Symmetry sectors of the Hubbard model on a tetrahedron

The bonds ⟨ij⟩ are 1–2, 1–3, 1–4, 2–3, 2–4, 3–4. N electrons hop with amplitude −t, and a doubly occupied site costs U. Enclose the lowest eigenvalue E₀, and find its symmetry, for
  (a) N = 5; t = 1; U = 1
  (b) N = 5; t = 1; U = 4
  (c) N = 5; t = 1; U = 6

The distance from E₀ to the levels of any other sector is rounded down.

(a) Label an empty site 0 and a full one 2, and order the creation operators by site, ↑ before ↓. A symmetry relabels them, and reordering gives a sign. Take Sᶻ = 1/2, which every multiplet has. Split the 24 states by their signs under the site swap (1 2)(3 4) and the site swap (1 3)(2 4). In a sector, the amplitudes of a few configurations fix the rest, and each row below gives Hψ at one of them.

Sector (+ +), on 22↑0, 2↑20, 2↑↑↓, 2↑↓↑, 2↑02, 2↓↑↑: [[1, 1, 1, −1, 1, 0], [1, 1, −1, 0, 1, 1], [1, −1, 0, −1, 0, −1], [−1, 0, −1, 0, 1, −1], [1, 1, 0, 1, 1, −1], [0, 1, −1, −1, −1, 0]]. Its characteristic polynomial is x⁶ − 3x⁵ − 9x⁴ + 23x³ + 33x² − 45x − 54 = (x − 3)(x + 2)(x² − x − 3)². The factor x² − x − 3 first vanishes at 1/2 − √13/2 ≈ −1.30. The lowest root is −2.

Sector (+ −), on 22↑0, 2↑20, 2↑↑↓, 2↑↓↑, 2↑02, 2↓↑↑: [[1, 1, 1, −1, 1, 0], [1, 3, −1, 2, 1, −1], [1, −1, 2, −1, −2, 1], [−1, 2, −1, 2, 1, 1], [1, 1, −2, 1, 3, 1], [0, −1, 1, 1, 1, 0]]. Its polynomial is x⁶ − 11x⁵ + 27x⁴ + 39x³ − 167x² − 9x + 230 = (x − 2)(x² − x − 5)(x³ − 8x² + 6x + 23). At x = −1.29 − u, x³ − 8x² + 6x + 23 is −(u³ + 11.87u² + 31.6323u + 0.199…), which has no zero for u ≥ 0. The factor x² − x − 5 first vanishes at 1/2 − √21/2 ≈ −1.79 and x − 2 vanishes at 2. The lowest root is 1/2 − √21/2 ≈ −1.7913.

Sector (− +), on 22↑0, 2↑20, 2↑↑↓, 2↑↓↑, 2↑02, 2↓↑↑: [[3, 1, 1, 1, −1, −2], [1, 1, −1, 0, −1, 1], [1, −1, 2, 1, −2, −1], [1, 0, 1, 0, 1, 1], [−1, −1, −2, 1, 3, 1], [−2, 1, −1, 1, 1, 2]]. Its polynomial is that of (+ −).

Sector (− −), on 22↑0, 2↑20, 2↑↑↓, 2↑↓↑, 2↑02, 2↓↑↑: [[3, 1, 1, 1, −1, −2], [1, 3, −1, 2, −1, −1], [1, −1, 0, 1, 0, 1], [1, 2, 1, 2, 1, −1], [−1, −1, 0, 1, 1, −1], [−2, −1, 1, −1, −1, 2]]. Its polynomial is that of (+ −).

So E₀ = −2, in sector (+ +). Every level of the other sectors is at least 0.20 higher.

(b) Split the 24 states by their signs under the site swap (1 2)(3 4) and the site swap (1 3)(2 4).

Sector (+ +), on 22↑0, 2↑20, 2↑↑↓, 2↑↓↑, 2↑02, 2↓↑↑: [[7, 1, 1, −1, 1, 0], [1, 7, −1, 0, 1, 1], [1, −1, 3, −1, 0, −1], [−1, 0, −1, 3, 1, −1], [1, 1, 0, 1, 7, −1], [0, 1, −1, −1, −1, 3]]. Its polynomial is x⁶ − 30x⁵ + 351x⁴ − 2020x³ + 5919x² − 8190x + 3969 = (x − 9)(x − 7)²(x − 3)²(x − 1). The lowest root is 1.

Sector (+ −), on 22↑0, 2↑20, 2↑↑↓, 2↑↓↑, 2↑02, 2↓↑↑: [[7, 1, 1, −1, 1, 0], [1, 9, −1, 2, 1, −1], [1, −1, 5, −1, −2, 1], [−1, 2, −1, 5, 1, 1], [1, 1, −2, 1, 9, 1], [0, −1, 1, 1, 1, 3]]. Its polynomial is x⁶ − 38x⁵ + 567x⁴ − 4212x³ + 16207x² − 30054x + 20345 = (x − 5)(x² − 10x + 13)(x³ − 23x² + 159x − 313). At x = 3 − u, x³ − 23x² + 159x − 313 is −(u³ + 14u² + 48u + 16). The factor x² − 10x + 13 first vanishes at 5 − 2√3 ≈ 1.54 and x − 5 vanishes at 5. The lowest root is 5 − 2√3 ≈ 1.5359.

Sector (− +), on 22↑0, 2↑20, 2↑↑↓, 2↑↓↑, 2↑02, 2↓↑↑: [[9, 1, 1, 1, −1, −2], [1, 7, −1, 0, −1, 1], [1, −1, 5, 1, −2, −1], [1, 0, 1, 3, 1, 1], [−1, −1, −2, 1, 9, 1], [−2, 1, −1, 1, 1, 5]]. Its polynomial is that of (+ −).

Sector (− −), on 22↑0, 2↑20, 2↑↑↓, 2↑↓↑, 2↑02, 2↓↑↑: [[9, 1, 1, 1, −1, −2], [1, 9, −1, 2, −1, −1], [1, −1, 3, 1, 0, 1], [1, 2, 1, 5, 1, −1], [−1, −1, 0, 1, 7, −1], [−2, −1, 1, −1, −1, 5]]. Its polynomial is that of (+ −).

So E₀ = 1, in sector (+ +). Every level of the other sectors is at least 0.53 higher.

(c) Split the 24 states by their signs under the site swap (1 2)(3 4) and the site swap (1 3)(2 4).

Sector (+ +), on 22↑0, 2↑20, 2↑↑↓, 2↑↓↑, 2↑02, 2↓↑↑: [[11, 1, 1, −1, 1, 0], [1, 11, −1, 0, 1, 1], [1, −1, 5, −1, 0, −1], [−1, 0, −1, 5, 1, −1], [1, 1, 0, 1, 11, −1], [0, 1, −1, −1, −1, 5]]. Its polynomial is x⁶ − 48x⁵ + 921x⁴ − 8992x³ + 46863x² − 123120x + 126711 = (x − 13)(x − 3)(x² − 16x + 57)². The factor x² − 16x + 57 first vanishes at 8 − √7 ≈ 5.35. The lowest root is 3.

Sector (+ −), on 22↑0, 2↑20, 2↑↑↓, 2↑↓↑, 2↑02, 2↓↑↑: [[11, 1, 1, −1, 1, 0], [1, 13, −1, 2, 1, −1], [1, −1, 7, −1, −2, 1], [−1, 2, −1, 7, 1, 1], [1, 1, −2, 1, 13, 1], [0, −1, 1, 1, 1, 5]]. Its polynomial is x⁶ − 56x⁵ + 1257x⁴ − 14416x³ + 88703x² − 276504x + 339255 = (x − 7)(x² − 16x + 45)(x³ − 33x² + 341x − 1077). At x = 6 − u, x³ − 33x² + 341x − 1077 is −(u³ + 15u² + 53u + 3). The factor x² − 16x + 45 first vanishes at 8 − √19 ≈ 3.64 and x − 7 vanishes at 7. The lowest root is 8 − √19 ≈ 3.6411.

Sector (− +), on 22↑0, 2↑20, 2↑↑↓, 2↑↓↑, 2↑02, 2↓↑↑: [[13, 1, 1, 1, −1, −2], [1, 11, −1, 0, −1, 1], [1, −1, 7, 1, −2, −1], [1, 0, 1, 5, 1, 1], [−1, −1, −2, 1, 13, 1], [−2, 1, −1, 1, 1, 7]]. Its polynomial is that of (+ −).

Sector (− −), on 22↑0, 2↑20, 2↑↑↓, 2↑↓↑, 2↑02, 2↓↑↑: [[13, 1, 1, 1, −1, −2], [1, 13, −1, 2, −1, −1], [1, −1, 5, 1, 0, 1], [1, 2, 1, 7, 1, −1], [−1, −1, 0, 1, 11, −1], [−2, −1, 1, −1, −1, 7]]. Its polynomial is that of (+ −).

So E₀ = 3, in sector (+ +). Every level of the other sectors is at least 0.64 higher.